The third gap of the optical superlattice −5 cos 4x − 8 cos 6x + 5 cos 8x

An atom on the infinite line has H = −d²/dx² + V with V = −5 cos 4x − 8 cos 6x + 5 cos 8x, of period π, in recoil units. Bound the gap between bands 3 and 4.

Bounds are rounded outwards (lower ones down, upper ones up). Percentages, and bounds on the gap for this V, come from the printed numbers.

V is even, so by Floquet theory gap n lies between the levels aₙ and bₙ that grow out of cos nx and sin nx. Here they are a₃ and b₃, of antiperiod π. Subdividing the period proves V ≥ v = −10.9, against −18 from the amplitudes alone.

a₃ is the second level among cos x, cos 3x, cos 5x, …, where
V cos x = −2.5 cos 3x − 6.5 cos 5x − 1.5 cos 7x + 2.5 cos 9x
V cos 3x = −2.5 cos x − 4 cos 3x + 2.5 cos 5x − 2.5 cos 7x − 4 cos 9x + 2.5 cos 11x
V cos 5x = −6.5 cos x + 2.5 cos 3x − 2.5 cos 9x − 4 cos 11x + 2.5 cos 13x
V cos 7x = −1.5 cos x − 2.5 cos 3x − 2.5 cos 11x − 4 cos 13x + 2.5 cos 15x
Twice the mean of f(H − E)g, for f and g up to cos 7x, is the matrix

  [1 − E, −2.5, −6.5, −1.5]
  [−2.5, 5 − E, 2.5, −2.5]
  [−6.5, 2.5, 25 − E, 0]
  [−1.5, −2.5, 0, 49 − E]

At E = 5.05 its pivots in Gaussian elimination (exact in sign) are −4.05, 1.49, 1.98 and −0.582. As two are negative, min–max gives a₃ < 5.05. On the omitted waves H − E ≥ q² + v − E, where q ≥ 9 is the wave number. So the Schur complement is at least the matrix minus Σ uuᵀ/(q² + v − E), with u each wave's column of couplings. For the lower bound take E = 4.72:

omitted | u | denominator
cos 9x | (2.5, −4, −2.5, 0) | 81 − 10.9 − 4.72 = 65.38
cos 11x | (0, 2.5, −4, −2.5) | 121 − 10.9 − 4.72 = 105.38
cos 13x | (0, 0, 2.5, −4) | 169 − 10.9 − 4.72 = 153.38
cos 15x | (0, 0, 0, 2.5) | 225 − 10.9 − 4.72 = 209.38

The entries that change are
(1, 1): −3.72 − 6.25/65.38 ≈ −3.815595
(1, 2): −2.5 + 10/65.38 ≈ −2.347048
(1, 3): −6.5 + 6.25/65.38 ≈ −6.404405
(2, 2): 0.28 − 16/65.38 − 6.25/105.38 ≈ −0.024032
(2, 3): 2.5 − 10/65.38 + 10/105.38 ≈ 2.441943
(2, 4): −2.5 + 6.25/105.38 ≈ −2.440691
(3, 3): 20.28 − 6.25/65.38 − 16/105.38 − 6.25/153.38 ≈ 19.991825
(3, 4): 0 − 10/105.38 + 10/153.38 ≈ −0.029697
(4, 4): 44.28 − 6.25/105.38 − 16/153.38 − 6.25/209.38 ≈ 44.086525

The pivots become −3.82, 1.42, 2.06 and 0.909. As only one is negative, a₃ ≥ 4.72.

b₃ is the second level among sin x, sin 3x, sin 5x, …, where
V sin x = 2.5 sin 3x + 1.5 sin 5x − 6.5 sin 7x + 2.5 sin 9x
V sin 3x = 2.5 sin x + 4 sin 3x − 2.5 sin 5x − 2.5 sin 7x − 4 sin 9x + 2.5 sin 11x
V sin 5x = 1.5 sin x − 2.5 sin 3x − 2.5 sin 9x − 4 sin 11x + 2.5 sin 13x
V sin 7x = −6.5 sin x − 2.5 sin 3x − 2.5 sin 11x − 4 sin 13x + 2.5 sin 15x
Up to sin 7x the matrix is

  [1 − E, 2.5, 1.5, −6.5]
  [2.5, 13 − E, −2.5, −2.5]
  [1.5, −2.5, 25 − E, 0]
  [−6.5, −2.5, 0, 49 − E]

At E = 12.75 its pivots are −11.8, 0.782, 6.36 and −0.817. As two are negative, b₃ < 12.75. For the lower bound take E = 12.46:

omitted | u | denominator
sin 9x | (2.5, −4, −2.5, 0) | 81 − 10.9 − 12.46 = 57.64
sin 11x | (0, 2.5, −4, −2.5) | 121 − 10.9 − 12.46 = 97.64
sin 13x | (0, 0, 2.5, −4) | 169 − 10.9 − 12.46 = 145.64
sin 15x | (0, 0, 0, 2.5) | 225 − 10.9 − 12.46 = 201.64

The entries that change are
(1, 1): −11.46 − 6.25/57.64 ≈ −11.568432
(1, 2): 2.5 + 10/57.64 ≈ 2.673491
(1, 3): 1.5 + 6.25/57.64 ≈ 1.608432
(2, 2): 0.54 − 16/57.64 − 6.25/97.64 ≈ 0.198404
(2, 3): −2.5 − 10/57.64 + 10/97.64 ≈ −2.571074
(2, 4): −2.5 + 6.25/97.64 ≈ −2.435989
(3, 3): 12.54 − 6.25/57.64 − 16/97.64 − 6.25/145.64 ≈ 12.224787
(3, 4): 0 − 10/97.64 + 10/145.64 ≈ −0.033755
(4, 4): 36.54 − 6.25/97.64 − 16/145.64 − 6.25/201.64 ≈ 36.335134

The pivots become −11.6, 0.816, 6.52 and 0.539. As only one is negative, b₃ ≥ 12.46.

So 7.41 ≤ b₃ − a₃ ≤ 8.03. With other numbers of waves in each sector:

waves | a₃ | b₃ | uncertainty/gap | time
2 | [3.9, 6.3] | [11.1, 13.6] | 63% | 2 ms
3 | [4.68, 5.14] | [12.30, 13.12] | 17% | 2 ms
4 | [4.72, 5.05] | [12.46, 12.75] | 8.0% | 2 ms
5 | [4.754, 4.846] | [12.505, 12.527] | 1.5% | 2 ms
6 | [4.7621, 4.7666] | [12.50749, 12.50772] | 0.061% | 2 ms
7 | [4.76248, 4.76269] | [12.50750, 12.50766] | 0.0048% | 2 ms
8 | [4.76248, 4.76269] | [12.50750, 12.50765] | 0.0046% | 2 ms
9 | [4.762488, 4.762510] | [12.5075065, 12.5075103] | 0.00033% | 1 ms

The gap therefore lies in [7.7449965, 7.7450223].

Perturbatively, a₃ − b₃ is about twice the amplitude for scattering from wave number −3 to 3. Keeping only forward steps:
−3 → 3: −4
Twice that is about −8.00, which is 1.03 times the true value.

Changing one amplitude:

amplitude of cos 8x | a₃ − b₃
−5 | [−6.40, −6.39]
0 | [−7.29, −7.28]
2.5 | [−7.58, −7.57]
5 | [−7.75, −7.74]
10 | [−7.83, −7.82]
15 | [−7.66, −7.65]